A ladder of bounds on the lowest ¹Σ⁺, ³Σ⁺ and ³Π levels of two electrons on charges 3/2, 1/2 and 1/2 (line, R = 3 bohr)

Two electrons move in the continuum around fixed point charges: X(1), X(2) and X(3) lie on a line in that order, with spacing R, where R = 3. In atomic units Ĥ = h₁ + h₂ + 1/r₁₂, with h = −∇²/2 − (3/2)/r_X(1) − (1/2)/r_X(2) − (1/2)/r_X(3). Energies omit the Coulomb energy among the centres, (1/4)/3 + (3/4)/3 + (3/4)/6 ≈ 0.458. The point group is C∞v, of whose rotations about the z axis only multiples of 45° are used to sort the states. In each of the sectors ¹Σ⁺ (totally symmetric), ³Σ⁺ and ³Π (transforming like x), the levels are E₀ ≤ E₁ ≤ …, with each multiplet counted once. Enclose E₀.

Bounds are rounded outwards (lower ones and ρ down, upper ones up). Percentage gaps come from the printed numbers.

The simplest bound unites the centres. With the hydrogen-like g_A = −∇²/2 − 2.5/r_A, h = (3/5)g_X(1) + (1/5)g_X(2) + (1/5)g_X(3), so dropping the repulsion and filling each g's shells gives at least −6.25 for singlets (1s²) and −3.90625 for triplets (1s 2s). The states of h below −0.163 are counted by the eigenvalues above 1 of its Birman–Schwinger kernel. Expanding that in 1518 Sturmians, with a bound on the rest, shows that eigenvalue number 28 is at most 0.976, so there are only 27: 9×σ + 5×π + 3×δ + φ. Gaussian orbitals |i⟩ approximate those, and 2×π + 4×σ more allow for correlation. Bounds on their residuals prove h ≥ Σ eᵢ|i⟩⟨i| − 0.163(1 − P), where P projects on all 35. These are the main ones used below, with their radius about the centre of charge, their mean inverse distance from each kind of centre (which shows where they sit) and their e:

orbital | √⟨r²⟩ | ⟨1/r_X(1)⟩ | ⟨1/r_X(2)⟩ | ⟨1/r_X(3)⟩ | e
1σ | 2.08 | 1.49 | 0.34 | 0.17 | −1.3783
2σ | 2.58 | 0.38 | 0.69 | 0.34 | −0.6976
1π | 3.42 | 0.40 | 0.31 | 0.18 | −0.5035
3σ | 4.39 | 0.29 | 0.33 | 0.49 | −0.4636
4σ | 4.6 | 0.39 | 0.22 | 0.20 | −0.4418
2π | 4.9 | 0.24 | 0.26 | 0.24 | −0.3328
5σ | 5.6 | 0.23 | 0.30 | 0.19 | −0.3205
3π | 7.2 | 0.20 | 0.18 | 0.13 | −0.2572
4π | 7.3 | 0.17 | 0.17 | 0.19 | −0.2085

¹Σ⁺ has 13·14/2 (σ⊗σ) + 7·8/2 (π⊗π) + 3·4/2 (δ⊗δ) + 1·2/2 (φ⊗φ) = 126 configurations. ³Σ⁺ has 13·12/2 (σ⊗σ) + 7·6/2 (π⊗π) + 3·2/2 (δ⊗δ) = 102 configurations. ³Π has 13·7 (σ⊗π) + 7·3 (π⊗δ) + 3·1 (δ⊗φ) = 115 configurations. Without repulsion a configuration has its bare energy, the sum of its e. A state with an electron outside P is only known to lie above −1.3783 − 0.163 = −1.5413, a ceiling on every bound from these orbitals. Bazley's projection restores part of the repulsion: by Cauchy–Schwarz, 1/r₁₂ is at least the operator that is (Q r₁₂ Q)⁻¹ on a set Q of configurations and 0 elsewhere, so that replacement lowers every level.

Alone in Q, a configuration is lifted by 1/⟨r₁₂⟩, which is less than its true ⟨1/r₁₂⟩, while the others stay at their bare energies. The lowest few are:

sector | configuration | bare | ⟨r₁₂⟩ | bare + 1/⟨r₁₂⟩ | ⟨1/r₁₂⟩
¹Σ⁺ | (1σ)² | −1.3783 − 1.3783 = −2.7566 | 1.469 | −2.08 | 0.932
¹Σ⁺ | 1σ 2σ | −1.3783 − 0.6976 = −2.0759 | 3.494 | −1.79 | 0.380
¹Σ⁺ | 1σ 3σ | −1.3783 − 0.4636 = −1.8419 | 4.961 | −1.64 | 0.296
¹Σ⁺ | 1σ 4σ | −1.3783 − 0.4418 = −1.8201 | 3.973 | −1.57 | 0.362
³Σ⁺ | 1σ 2σ | −1.3783 − 0.6976 = −2.0759 | 3.653 | −1.80 | 0.319
³Σ⁺ | 1σ 3σ | −1.3783 − 0.4636 = −1.8419 | 5.067 | −1.64 | 0.259
³Σ⁺ | 1σ 4σ | −1.3783 − 0.4418 = −1.8201 | 4.041 | −1.57 | 0.296
³Σ⁺ | 1σ 5σ | −1.3783 − 0.3205 = −1.6988 | 5.532 | −1.52 | 0.221
³Π | 1σ 1π | −1.3783 − 0.5035 = −1.8818 | 3.351 | −1.58 | 0.358
³Π | 1σ 2π | −1.3783 − 0.3328 = −1.7111 | 5.348 | −1.52 | 0.228
³Π | 1σ 3π | −1.3783 − 0.2572 = −1.6355 | 6.580 | −1.48 | 0.190
³Π | 1σ 4π | −1.3783 − 0.2085 = −1.5868 | 7.507 | −1.45 | 0.165

With Q made of all configurations of the lowest orbitals (49 s in all), each sector's first two levels are bounded as follows:

orbitals | size of Q in ¹Σ⁺ | E₀ ≥ | E₁ ≥ | size of Q in ³Σ⁺ | E₀ ≥ | E₁ ≥ | size of Q in ³Π | E₀ ≥ | E₁ ≥
1 | 1 | −2.0759 | −2.0758 | 0 | −2.0759 | −1.8419 | 0 | −1.8818 | −1.7111
2 | 3 | −2.0752 | −1.8419 | 1 | −1.8419 | −1.8201 | 0 | −1.8818 | −1.7111
4 | 4 | −2.0733 | −1.8419 | 1 | −1.8419 | −1.8201 | 2 | −1.7111 | −1.6355
5 | 7 | −2.0724 | −1.8201 | 3 | −1.8201 | −1.8040 | 3 | −1.7111 | −1.6355
8 | 13 | −2.0637 | −1.7813 | 7 | −1.8036 | −1.6988 | 8 | −1.6355 | −1.5928
13 | 22 | −2.0628 | −1.7804 | 13 | −1.8028 | −1.6231 | 18 | −1.5949 | −1.5868
18 | 47 | −2.0597 | −1.7798 | 34 | −1.8021 | −1.6217 | 36 | −1.5946 | −1.5659
27 | 67 | −2.0593 | −1.7796 | 49 | −1.8019 | −1.6216 | 63 | −1.5945 | ceiling
31 | 94 | −2.0499 | −1.7771 | 73 | −1.7996 | −1.6185 | 87 | −1.5931 | ceiling
35 | 126 | −2.0226 | −1.7729 | 102 | −1.7980 | −1.6161 | 115 | −1.5917 | ceiling

For a normalized ψ of K symmetrized correlated Gaussians, λ = ⟨Ĥ⟩ is an upper bound and r = (Ĥ − λ)ψ is the residual. If λ < ρ ≤ E₁, then (Ĥ − E₀)(Ĥ − ρ) ≥ 0, which gives Temple's E₀ ≥ λ − ‖r‖²/(ρ − λ). Even with half its kinetic energy, h is certified to stay above −2.8. So with T the electrons' kinetic energy and any s > 0, Ĥ + c ≥ (T + s)/2 for c = 5.6 + s/2. Dividing the product by Ĥ + c discounts the residual's short wavelengths, and gives the weighted bound E₀ ≥ λ − μ(ρ + c)/(ρ − λ) for a certified μ ≥ 2⟨r|(T + s)⁻¹|r⟩. Both norms are rounded up far enough to cover the rounding of λ.

¹Σ⁺ has ρ = −1.773, s = 2 and c = 6.6:

K | λ | ‖r‖² | μ | Temple's bound | weighted bound | seconds
4 | −1.954 | 1.37 | 0.0396 | −9.53 | −3.011 | 0.3
8 | −1.977 | 0.779 | 0.0118 | −5.80 | −2.257 | 0.6
16 | −1.9828 | 0.458 | 0.00274 | −4.17 | −2.0459 | 1.2
32 | −1.9840 | 0.240 | 0.000452 | −3.13 | −1.9944 | 2.6
64 | −1.984185 | 0.0801 | 4.28×10⁻⁵ | −2.364 | −1.985164 | 6.5
128 | −1.9842021 | 0.0311 | 3.08×10⁻⁶ | −2.132 | −1.9842725 | 18
256 | −1.98420320 | 0.0177 | 4.09×10⁻⁷ | −2.0681 | −1.98421255 | 57

In the last row ρ − λ = 0.21120320, so the weighted bound subtracts 4.09×10⁻⁷·4.827/0.21120320 ≤ 0.00000935.

³Σ⁺ has ρ = −1.617, s = 2 and c = 6.6:

K | λ | ‖r‖² | μ | Temple's bound | weighted bound | seconds
4 | −1.771 | 1.07 | 0.0291 | −8.72 | −2.713 | 0.2
8 | −1.787 | 0.705 | 0.0121 | −5.94 | −2.142 | 0.5
16 | −1.7937 | 0.429 | 0.00376 | −4.23 | −1.8998 | 1
32 | −1.7954 | 0.237 | 0.000669 | −3.13 | −1.8141 | 2.2
64 | −1.79572 | 0.0938 | 8.14×10⁻⁵ | −2.321 | −1.79799 | 5.1
128 | −1.795760 | 0.0404 | 6.64×10⁻⁶ | −2.022 | −1.795946 | 15
256 | −1.7957630 | 0.0189 | 1.01×10⁻⁶ | −1.902 | −1.7957912 | 52

In the last row ρ − λ = 0.1787630, so the weighted bound subtracts 1.01×10⁻⁶·4.983/0.1787630 ≤ 0.0000282.

³Π has ρ = −1.542, s = 2 and c = 6.6 (its Gaussians also reach ³Φ, which Bazley's bound puts above −1.5413):

K | λ | ‖r‖² | μ | Temple's bound | weighted bound | seconds
4 | −1.574 | 0.685 | 0.00922 | −23.0 | −3.032 | 0.2
8 | −1.5846 | 0.596 | 0.00619 | −15.6 | −2.3196 | 0.6
16 | −1.5879 | 0.378 | 0.00178 | −9.83 | −1.7841 | 1.4
32 | −1.5888 | 0.147 | 0.000295 | −4.73 | −1.6207 | 3.3
64 | −1.58898 | 0.0646 | 4.93×10⁻⁵ | −2.97 | −1.59429 | 8.3
128 | −1.58900 | 0.0436 | 1.20×10⁻⁵ | −2.517 | −1.59030 | 23
256 | −1.589010 | 0.0300 | 4.28×10⁻⁶ | −2.228 | −1.589471 | 75

In the last row ρ − λ = 0.047010, so the weighted bound subtracts 4.28×10⁻⁶·5.058/0.047010 ≤ 0.000461.

Here are the lower bounds together. In brackets is each one's gap to the best upper bound, relative to the ionization energy (the ion's ground energy, from a separate trial function, less this level's upper bound: −1.378 + 1.984 = 0.606 for ¹Σ⁺, −1.378 + 1.795 = 0.417 for ³Σ⁺, −1.378 + 1.589 = 0.211 for ³Π).

method | ¹Σ⁺ | ³Σ⁺ | ³Π
united centres | −6.25 (704%) | −3.907 (506%) | −3.907 (1099%)
bare | −2.7566 (127%) | −2.0759 (67%) | −1.8818 (139%)
Bazley, one configuration | −2.0759 (15%) | −1.8419 (11%) | −1.7111 (58%)
Bazley, 35 orbitals | −2.0226 (6.3%) | −1.7980 (0.54%) | −1.5917 (1.3%)
Temple | −2.0681 (14%) | −1.902 (25%) | −2.228 (303%)
weighted | −1.98421255 (0.0015%) | −1.7957912 (0.0068%) | −1.589471 (0.22%)
E₀ ∈ | [−1.98421255, −1.98420320] | [−1.7957912, −1.7957630] | [−1.589471, −1.589010]

³Σ⁺ − ¹Σ⁺ is in [0.18841200, 0.18844955], and the first row whose bound on ³Σ⁺ proves that order is "Bazley, one configuration". ³Π − ¹Σ⁺ is in [0.39473220, 0.39520255], and the first row whose bound on ³Π proves that order is "bare". The lowest triplet is ³Σ⁺, as the same methods give ³Π ≥ −1.589471 and at least −1.5413 in every other sector. The last trial functions have these means, which are not bounds (Σ runs over the electrons, and equivalent centres are averaged):

state | kinetic energy | r₁₂ | 1/r₁₂ | Σ1/r_X(1) | Σ1/r_X(2) | Σ1/r_X(3)
¹Σ⁺ | 1.438 | 2.23 | 0.605 | 2.315 | 0.752 | 0.360
³Σ⁺ | 1.360 | 4.72 | 0.242 | 1.755 | 0.901 | 0.630
³Π | 1.248 | 5.30 | 0.224 | 1.714 | 0.603 | 0.375